30 spins with all-to-all anisotropic exchange: bounds from sums of squares

30 spins ½ in a fully symmetric state have antiferromagnetic couplings along x and ferromagnetic ones along y, in a field (0, 0, 80). On the 31 states of S = 15, with [S_x, S_y] = iS_z,
H = S_x² − 3 S_y² − 80 S_z.
Bound the lowest eigenvalue E.

Bounds are rounded outwards (lower ones down, upper ones up). Gaps and percentages come from the printed numbers, unless stated otherwise.

A coherent state along the unit vector n has ⟨S_x²⟩ = 217.5 n_x² + 7.5, so ⟨H⟩ = 217.5 n_x² − 652.5 n_y² − 1200 n_z − 15. At n = (0, 0.39, √0.8479), E ≤ −1219.2. At the unrounded minimum the curvatures of ⟨H⟩/S are 13.44 and 116.0, so harmonic fluctuations would lower its −1219.22 by (√116.0 − √13.44)²/4, to −1231.84 (uncertified). With m the projection on the unrounded best n, the states m = 14 and 13 lie 64.7 and 130 above m = 15, and |⟨15|H|13⟩| ≈ 36.9. Mixing m ≥ 13 gives E ≤ −1229.01, m ≥ 11 gives E ≤ −1231.89, m ≥ 7 gives E ≤ −1235.44 and m ≥ −1 gives E ≤ −1238.37.

Berezin–Lieb. H is an integral over coherent-state projectors, which resolve the identity, of a function found by S_x → 16 n_x and S_x² → 16·16.5 n_x² − 8. So E is at least that function's minimum on the sphere. The function is 264 n_x² − 792 n_y² − 1280 n_z + 16. Adding 792 (n² − 1) and completing squares, E ≥ 16 − 792 − 640²/792 ≥ −1293.2.

Real squares. Adding 3 times the Casimir S_x² + S_y² + S_z² = 240 gives H + 720 = 4 S_x² + 3 S_z² − 80 S_z. Completing each square, E ≥ −720 − 40²/3 ≥ −1253.4. Equality would need the sharp values S_x = 0 and S_z ≈ 13.3, against ΔS_x ΔS_y ≥ |⟨S_z⟩|/2 ≈ 6.65.

Complex squares are positive too, and bring in the commutators:
A = 4.04 S_x + 0.4 iS_y, A†A = 16.3216 S_x² + 0.16 S_y² − 1.616 S_z,
B = 3.04 S_z − 39.8, B†B = 9.2416 S_z² − 241.984 S_z + 1584.04.
With 3.04 times the Casimir,
H + 729.6 = 4.04 S_x² + 0.04 S_y² + 3.04 S_z² − 80 S_z = A†A/4.04 + B†B/3.04 + r S_y² − 39.8²/3.04,
where r = 0.04 − 0.4²/4.04 ≈ 0.00040 > 0. So E ≥ −729.6 − 39.8²/3.04 ≥ −1250.67.

Diagonalization gives E ≤ −1238.4139, which is about 19.2 below the best coherent state's −1219.22. Gaps are shares of that 19.2. The ground state's unrounded moments give ⟨A†A/4.04⟩ ≈ 2.4, ⟨B†B/3.04⟩ ≈ 9.9 and ⟨r S_y²⟩ ≈ 0.014. The harmonic estimate is too high by 34%. The best sums of squares of polynomials of degree d in the spin give these bounds, beside the (uncertified) moments of their dual solutions. Each row has its own certificate, which isn't printed, so d = 1 can beat the rounded squares above.
d | operators | E ≥ | gap | ⟨S_x²⟩ | ⟨S_y²⟩ | ⟨S_z²⟩ | ⟨S_z⟩ | time
1 | 4 | −1250.6373 | 64% | 0.63 | 67.68 | 171.69 | 13.10 | 20 ms
2 | 9 | −1238.4970 | 0.43% | 1.64 | 36.18 | 202.18 | 14.14 | 60 ms
3 | 16 | −1238.4143 | 0.0021% | 1.64 | 35.64 | 202.72 | 14.16 | 0.2 s
exact | – | −1238.4140 | – | 1.64 | 35.63 | 202.72 | 14.16 | –

For other spins, with the linear terms multiplied by S/15, the energy, that scale and each method's gap are below. The row S = 15 uses the figures above, and the others unrounded ones.
S | E ≤ | scale | Berezin–Lieb | real squares | d = 1 | d = 2
7/2 | −71.9 | 3.14 | 546% | 137% | 96% | 0.027%
15/2 | −316.6 | 8.84 | 342% | 89% | 66% | 0.13%
15 | −1238.4 | 19.2 | 285% | 78% | 64% | 0.43%
30 | −4890.2 | 35.7 | 302% | 93% | 84% | 2.1%
60 | −19430.9 | 55.9 | 405% | 147% | 141% | 14%